Barta's bound for the XXZ model on a 9-site fragment of the triangular lattice

For 9 spins 1/2, H = Σ (−SᵢˣSⱼˣ − SᵢʸSⱼʸ − 0.5 SᵢᶻSⱼᶻ) over 12 bonds: 1–2, 1–3, 2–3, 3–4, 3–5, 4–5, 4–7, 5–6, 5–7, 7–8, 7–9, 8–9. Bound the lowest energy E with total Sᶻ = 1/2, and the step from E to the lowest energy with Sᶻ = 3/2.

Bounds are rounded outwards (lower ones down, upper ones up) unless marked “about”, and the stars' minima are rounded down. Errors and the step's range come from the printed bounds.

Every exchange element is −1/2, though the graph has odd loops, so E ≥ min Hψ/ψ for any ψ > 0 on the 126 configurations with 4 spins down. If a counts antiparallel bonds, ψ = 1 has Hψ/ψ = −1.5 − 0.25a. As a is at most 9 and averages 12×2×4×5/(9×8) = 20/3, −3.75 ≤ E ≤ −3.166.

Take ψ = tᵃ with t = 1.09. Exchanging an antiparallel bond's spins adds −½t^(the change in a) to the diagonal energy. The worst configuration at each a:
a | configurations | down spins of the worst | Hψ/ψ
9 | 8 | {1,4,5,8} | 0.75 − ½(2 + 3t⁻¹ + 4t⁻²) ≥ −3.310
8 | 31 | {1,3,5,8} | 0.5 − ½(t + 5 + 2t⁻¹) ≥ −3.463
7 | 43 | {1,4,5,7} | 0.25 − ½(2t² + 2t + 2 + t⁻²) ≥ −3.449
6 | 16 | {1,2,7,8} | −½(3t² + t + 1 + t⁻²) ≥ −3.248
5 | 15 | {3,4,5,7} | −0.25 − ½(t³ + 4t²) ≥ −3.274
4 | 9 | {3,4,5,6} | −0.5 − ½(t⁴ + t³ + 2t²) ≥ −3.042
3 | 4 | {1,2,3,4} | −0.75 − ½(t⁴ + t³ + t) ≥ −2.649
So E ≥ −3.463. Raising t worsens the row a = 7, and lowering it a = 8. Numerically, those values of a hold 39% and 36% of the true state's weight.

For comparison, a star of d bonds with Sᶻ = m has its lowest level at −Δ/4 − ½√((d+1)²/4 + (Δ² − 1)m²) if |m| ≤ (d − 1)/2, where Δ = −0.5 is the zz coupling. Its polarized states, at Δd/4, lie higher. H is half the sum of the stars of 1, 2, 3 and 4 bonds around every site, with the minima 0.125 − 2/4, 0.125 − ½√(1.5² − 0.75×0.5²), 0.125 − 4/4 and 0.125 − ½√(2.5² − 0.75×0.5²), so E ≥ ½(−0.375 − 4×0.594 − 0.875 − 3×1.107) = −3.4735.

The eigenvector certifies −3.26341 ≤ E ≤ −3.26340. Barta's and Rayleigh's bounds, each optimized, with parameters counted after symmetry and errors relative to that upper end:
  tᵃ (1 parameter): −3.461 (6.1%) and −3.231 (0.99%)
  a factor per bond and site (10 parameters): −3.324 (1.9%) and −3.2621 (0.040%)
  + pairs at distance 2 (13 parameters): −3.2732 (0.30%) and −3.26331 (0.0028%)
  + all pairs (13 parameters): −3.2732 (0.30%) and −3.26331 (0.0028%)
Rayleigh's best t is about 1.135, and at its unrounded value Barta's bound is about −3.56.

With 3 spins down, such functions give [−3.1079, −3.10003]. So by them alone the step lies between −3.1079 + 3.26331 = 0.15541 and −3.10003 + 3.2732 = 0.17317. That sector's eigenvector certifies [−3.10013, −3.10012], and the two eigenvectors narrow the difference to [0.16327, 0.16329].